Slowest relaxation of exchange of single quanta between equally spaced levels

N particles react by
A + C ⇌ 2B, k = 1 forward, 2 back
A + D ⇌ B + C, k = 1 forward, 6 back
A + E ⇌ B + D, k = 2 forward, 4 back
B + D ⇌ 2C, k = 1 forward, 3 back
B + E ⇌ C + D, k = 1 forward, 1 back
C + E ⇌ 2D, k = 6 forward, 2 back
at rates k·nn′/N, or k·n(n − 1)/N for like reactants. Bound the master equation's least nonzero decay rate Δ, over all compositions, as N → ∞.

All bounds are rounded outwards (lower ones down, upper ones up). The percentage width comes from the printed bounds.

Write dp/dt = −Hp/N. Detailed balance holds at A:B:C:D:E = 2:1:1:3:3, so H is similar to a sum of positive terms hᵢⱼ, one for each pair of particles. It conserves n(B) + 2n(C) + 3n(D) + 4n(E). Two particles: H = [[1,−4], [−1,4]] on AC,BB; H = [[1,−6], [−1,6]] on AD,BC; H = [[2,−4,0], [−2,5,−6], [0,−1,6]] on AE,BD,CC; H = [[1,−1], [−1,1]] on BE,CD; H = [[6,−4], [−6,4]] on CE,DD; and H = 0 on any other pair. So a pair term has norm 10.

Upper bounds. The fractions obey a′ = −ac − ad − 2ae + 2b² + 6bc + 4bd, b′ = 2ac + ad + 2ae − 4b² − 6bc − 5bd − be + 3c² + cd, c′ = −ac + ad + 2b² − 6bc + 2bd + be − 6c² − cd − 6ce + 2d², d′ = −ad + 2ae + 6bc − 5bd + be + 3c² − cd + 12ce − 4d², e′ = −2ae + 4bd − be + cd − 6ce + 2d². Near an equilibrium, linear observables are eigenfunctions up to an error of order 1/√N, so each nonzero eigenvalue x of the linearized dynamics is at least Δ. Among the species present, its matrix is minus the Jacobian. For absent species it is instead minus the rate matrix of one such particle in that background, which counts as lost when a reaction leaves two of them. A search for equilibria with low x gave these examples. By composition A:B:C:D:E,
1:0:0:0:0 has [[0,0,0,0,0], [0,0,0,0,0], [0,0,1,0,0], [0,0,0,1,0], [0,0,0,0,2]], x²(x − 1)²(x − 2) = 0, so Δ ≤ 1.
0:0:0:0:1 has [[2,0,0,0,0], [0,1,0,0,0], [0,0,6,0,0], [0,0,0,0,0], [0,0,0,0,0]], x²(x − 1)(x − 2)(x − 6) = 0, so Δ ≤ 1.
1:2:8:96:384 has [[872,−440,−11,−7,2], [−880,928,−134,1,0], [−88,−536,2509,−381,46], [−672,48,−4572,787,−100], [768,0,2208,−400,52]]/491, so Δ ≤ 0.7094.
2:1:1:3:3 has [[10,−22,−4,−2,4], [−11,32,−7,2,−3], [−2,−7,41,−15,5], [−3,6,−45,32,−17], [6,−9,15,−17,11]]/10, x²(125x³ − 1575x² + 5695x − 5712) = 0, so Δ ≤ 1.678.
1:1:2:12:24 has [[62,−64,−5,−3,2], [−64,104,−20,2,−1], [−10,−40,187,−49,11], [−36,24,−294,104,−27], [48,−24,132,−54,15]]/40, x²(8000x³ − 94400x² + 292595x − 198276) = 0, so Δ ≤ 0.9401.

Lower bounds. H² sums products of pair terms that coincide (≥ 0), share one particle (T) or are disjoint (R ≥ 0). If T + tR ≥ κH for n particles and some fixed t, averaging over the n-subsets of N particles gives T + tR(n − 3)/(N − 3) ≥ κH(N − 2)/(n − 2). For large N the left side is at most H², so Δ ≥ κ/(n − 2). For n = 3, κ is the least generalized eigenvalue away from the zero mode. On the classes of connected states on which H acts, leaving out repeated spectra:
AAC,ABB: H = [[2,−4], [−2,4]], T = [[2,−4], [−2,4]], κ = 1
AAD,ABC,BBB: H = [[2,−6,0], [−2,7,−12], [0,−1,12]], T = [[2,−12,72], [−4,26,−168], [2,−14,96]], κ² − 9κ + 2 = 0, κ = (9 − √73)/2
AAE,ABD,ACC,BBC: H = [[4,−4,0,0], [−4,6,−6,−12], [0,−1,8,−4], [0,−1,−2,16]], T = [[8,−12,0,48], [−12,24,6,−156], [0,1,26,−64], [4,−13,−32,172]], 5κ³ − 74κ² + 213κ − 150 = 0, κ = 1.080
ABE,ACD,BBD,BCC: H = [[3,−1,−8,0], [−1,3,−4,−12], [−2,−1,14,−6], [0,−1,−2,18]], T = [[12,4,−76,36], [4,12,−16,−144], [−19,−4,130,−114], [3,−12,−38,222]], 9κ³ − 190κ² + 973κ − 244 = 0, κ = 0.2642
ACE,ADD,BBE,BCD,CCC: H = [[9,−4,−4,−4,0], [−6,6,0,−6,0], [−1,0,6,−1,0], [−2,−2,−2,12,−18], [0,0,0,−1,18]], T = [[40,−12,−32,−28,0], [−18,18,36,−42,108], [−8,6,18,−12,18], [−14,−14,−24,101,−342], [0,2,2,−19,216]], 13κ⁴ − 316κ³ + 2374κ² − 6071κ + 2476 = 0, κ = 0.4988
ADE,BCE,BDD,CCD: H = [[3,−6,−8,0], [−1,13,−4,−2], [−2,−6,14,−6], [0,−1,−2,8]], T = [[12,−6,−56,36], [−1,97,−56,−14], [−14,−84,130,−54], [3,−7,−18,32]], 43κ³ − 750κ² + 3621κ − 4318 = 0, κ = 1.785
AEE,BDE,CCE,CDD: H = [[4,−4,0,0], [−4,6,−6,−2], [0,−1,18,−4], [0,−1,−12,6]], T = [[8,−12,0,8], [−12,19,−54,4], [0,−9,216,−54], [4,2,−162,42]], 5κ³ − 73κ² + 141κ + 90 = 0, κ = −0.5029
CEE,DDE: H = [[12,−4], [−12,4]], T = [[72,−24], [−72,24]], κ = 6
That proves nothing.
For n = 4, t = 1, κ is the least generalized eigenvalue away from the zero mode. On the worst classes of connected states on which H acts:
AAAD,AABC,ABBB: H = [[3,−6,0], [−3,8,−12], [0,−2,12]], T + R = [[6,−24,72], [−12,54,−180], [6,−30,108]], κ² − 11κ + 6 = 0, κ = (11 − √97)/2
the 8 states connected to AAEE: κ = 1.013
ABEE,ACDE,ADDD,BBDE,BCCE,BCDD,CCCD: H = [[6,−1,0,−8,0,0,0], [−2,11,−12,−4,−12,−8,0], [0,−6,15,0,0,−6,0], [−4,−1,0,16,−6,−2,0], [0,−1,0,−2,31,−4,−3], [0,−2,−3,−2,−12,22,−18], [0,0,0,0,−1,−2,21]], T + R = [[42,−7,12,−116,36,24,0], [−14,141,−168,−32,−300,−80,108], [12,−84,174,36,144,−132,108], [−58,−8,18,206,−180,−40,54], [6,−25,24,−60,788,−154,−78], [12,−20,−66,−40,−462,442,−540], [0,3,6,6,−26,−60,348]], κ = 1.038
AEEE,BDEE,CCEE,CDDE,DDDD: H = [[6,−4,0,0,0], [−6,7,−6,−2,0], [0,−1,30,−4,0], [0,−2,−24,12,−24], [0,0,0,−6,24]], T + R = [[24,−24,0,8,0], [−36,40,−108,−10,48], [0,−18,720,−126,96], [12,−10,−756,284,−624], [0,12,144,−156,480]], 7κ⁴ − 350κ³ + 4954κ² − 16736κ − 3744 = 0, κ = −0.2104
BEEE,CDEE,DDDE: H = [[3,−1,0], [−3,13,−12], [0,−12,12]], T + R = [[6,−14,12], [−42,194,−180], [36,−180,168]], κ² − 16κ + 16 = 0, κ = 8 − 4√3
That proves nothing.

Lower bounds on Δ as n grows. Knabe's version uses only the n-particle gap ε and the pair term's norm, and the other columns are κ/(n − 2):
n | largest matrix | gap ε of H ≥ | Knabe (ε − 10)/(n − 2) | t = 0 | t = 1 | t = 100 | seconds
3 | 5 | 2.61 | none | fails (≈ −0.50) | fails (≈ −0.50) | fails (≈ −0.50) | 0.03
4 | 8 | 3.19 | none | fails (≈ −0.11) | fails (≈ −0.11) | fails (≈ −0.088) | 0.05
5 | 12 | 3.588 | none | 0.110 | 0.120 | 0.135 | 0.1
7 | 24 | 4.831 | none | 0.341 | 0.359 | 0.374 | 0.2
10 | 55 | 6.797 | none | 0.448 | 0.458 | 0.467 | 0.5
15 | 150 | 10.21 | 0.0161 | 0.536 | 0.538 | 0.538 | 2

So 0.538 ≤ Δ ≤ 0.7094, a width of 24% of the upper bound. A worst state (uncertified) at n = 15, t = 100 has mean composition 89:6:≈0:5:≈0%, against <1:<1:2:20:78% for the best equilibrium above.